The magnetization curve of a spin-½ Heisenberg strip with four sites, one triangle and one hexagon per cell

Each cell n ∈ ℤ has spins aₙ, bₙ, cₙ and dₙ of length ½ (ħ = 1), and

H = H₀ − h Sᶻ_total, with H₀ = Σₙ [aₙ·bₙ + aₙ·cₙ + aₙ·aₙ₊₁ + bₙ·cₙ + cₙ·dₙ + dₙ·dₙ₊₁].

Bound M, the ground state's Sᶻ per cell, for h ≥ 0.

Bounds on energies, M and h are rounded outwards (lower ones down, upper ones up). Widths come from the printed bounds.

Let e(h) be the ground-state energy per cell. At h = 1.25, the translates of

K = a₂·b₂ + a₂·c₂ + a₂·a₃ + b₂·c₂ + c₂·d₂ + d₁·d₂ − 1.25 aᶻ₂ − 1.25 bᶻ₂ − 1.25 cᶻ₂ − 0.25 dᶻ₁ − dᶻ₂

add up to H. The lowest sectors of K begin at −1.659 for total Sᶻ = −1 (15 states), −2.8273 for 0 (20), −2.813 for 1 (15) and −2.111 for 2 (6). So e(1.25) ≥ −2.828.

Below, L ≤ e comes in the same way from clusters of up to ten spins, with the best added operator that cancels between translates. These are separate certificates, which are not printed, and L(1.25) = −2.397 improves on the bound from K. A matrix-product state with ⟨H₀⟩ ≤ ε and magnetization m (both rounded safely) gives e ≤ U = ε − hm, rounded up. Reversing all spins shows that M ≥ 0 for h > 0. A ground state at h is a trial state at h′, so (h′ − h)M ≤ U(h) − L(h′), and the best h′ on each side gives the last column. A cluster certificate proves M = 2 for h > 3.231.

h | ε | m | U | L | proved M
0 | −1.8169 | 0 | −1.8169 | −1.917 | within ±0.36
0.25 | −1.7958 | 0.1212 | −1.8261 | −1.928 | 0 to 0.56
0.5 | −1.6626 | 0.5 | −1.9126 | −1.993 | 0 to 0.65
0.75 | −1.6626 | 0.5 | −2.0376 | −2.112 | 0.21 to 0.72
1 | −1.6626 | 0.5 | −2.1626 | −2.242 | 0.33 to 0.90
1.25 | −1.3896 | 0.7497 | −2.3267 | −2.397 | 0.44 to 1.10
1.5 | −1.1362 | 0.9341 | −2.5373 | −2.611 | 0.59 to 1.27
1.75 | −0.9926 | 1.0242 | −2.7849 | −2.872 | 0.77 to 1.38
2 | −0.7083 | 1.1763 | −3.0609 | −3.169 | 0.89 to 1.48
2.25 | −0.4215 | 1.3113 | −3.3719 | −3.487 | 1.01 to 1.60
2.5 | −0.0768 | 1.4562 | −3.7173 | −3.814 | 1.12 to 1.72
2.75 | 0.4024 | 1.6384 | −4.1032 | −4.167 | 1.24 to 1.80
3 | 0.8221 | 1.785 | −4.5329 | −4.58 | 1.46 to 1.87
3.25 | 1.5 | 2 | −5 | −5 | 2

The trial states stay at m ≈ 1/2 (1/4 of saturation) from h = 0.5 to 1, but with U − L up to 0.0804 there, M is held only loosely. The trial state at h = 0.5 has, averaged over n, ⟨aᶻₙ⟩ = 0.041, ⟨bᶻₙ⟩ = 0.367, ⟨cᶻₙ⟩ = 0.027, ⟨dᶻₙ⟩ = 0.065, ⟨aₙ·bₙ⟩ = −0.122, ⟨aₙ·cₙ⟩ = −0.236, ⟨aₙ·aₙ₊₁⟩ = −0.350, ⟨bₙ·cₙ⟩ = −0.224, ⟨cₙ·dₙ⟩ = −0.426 and ⟨dₙ·dₙ₊₁⟩ = −0.303.

At h = 0.75, the rows 0.25 and 1.25 give (−1.928 + 2.0376)/0.5 ≤ M ≤ (−2.0376 + 2.397)/0.5. That interval depends on the cluster (a run of sites in the order a₁, b₁, c₁, d₁, a₂, …) as follows. The row d₁…a₃ beats the −2.828 of K on the same cluster, because K has only simple weights and no other added operator.

best of up to three clusters of each length, by the sum of both L | L(0.25) | L(1.25) | M(0.75) | width, as a part of saturation | time
d₁…a₃ | −2.368 | −2.791 | 0 to 1.51 | 76% | 0.1 s
c₁…a₃ | −2.336 | −2.714 | 0 to 1.36 | 68% | 0.2 s
a₁…d₂ | −2.333 | −2.686 | 0 to 1.30 | 65% | 0.3 s
a₁…a₃ | −2.092 | −2.512 | 0 to 0.95 | 48% | 1 s
first table (up to 10 spins) | −1.928 | −2.397 | 0.21 to 0.72 | 26% | 6 s

The rounded table can't prove an exactly flat plateau, but it limits how wide one can be. A state of magnetization M has ⟨H₀⟩ ≥ L + hM for every row of the first table. To be a ground state it must lie at or below every trial energy, which is possible only between the fields listed here for chosen values of M.

M | ⟨H₀⟩ ≥ | lowest h | highest h
0 | −1.917 | 0 | (−1.6626 + 1.917)/0.5 ≤ 0.51
1/2 | −1.737 | (−1.737 + 1.8169)/0.5 ≥ 0.15 | (−1.1362 + 1.737)/(0.9341 − 0.5) ≤ 1.39
1 | −1.111 | (−1.111 + 1.3896)/(1 − 0.7497) ≥ 1.11 | (−0.4215 + 1.111)/(1.3113 − 1) ≤ 2.22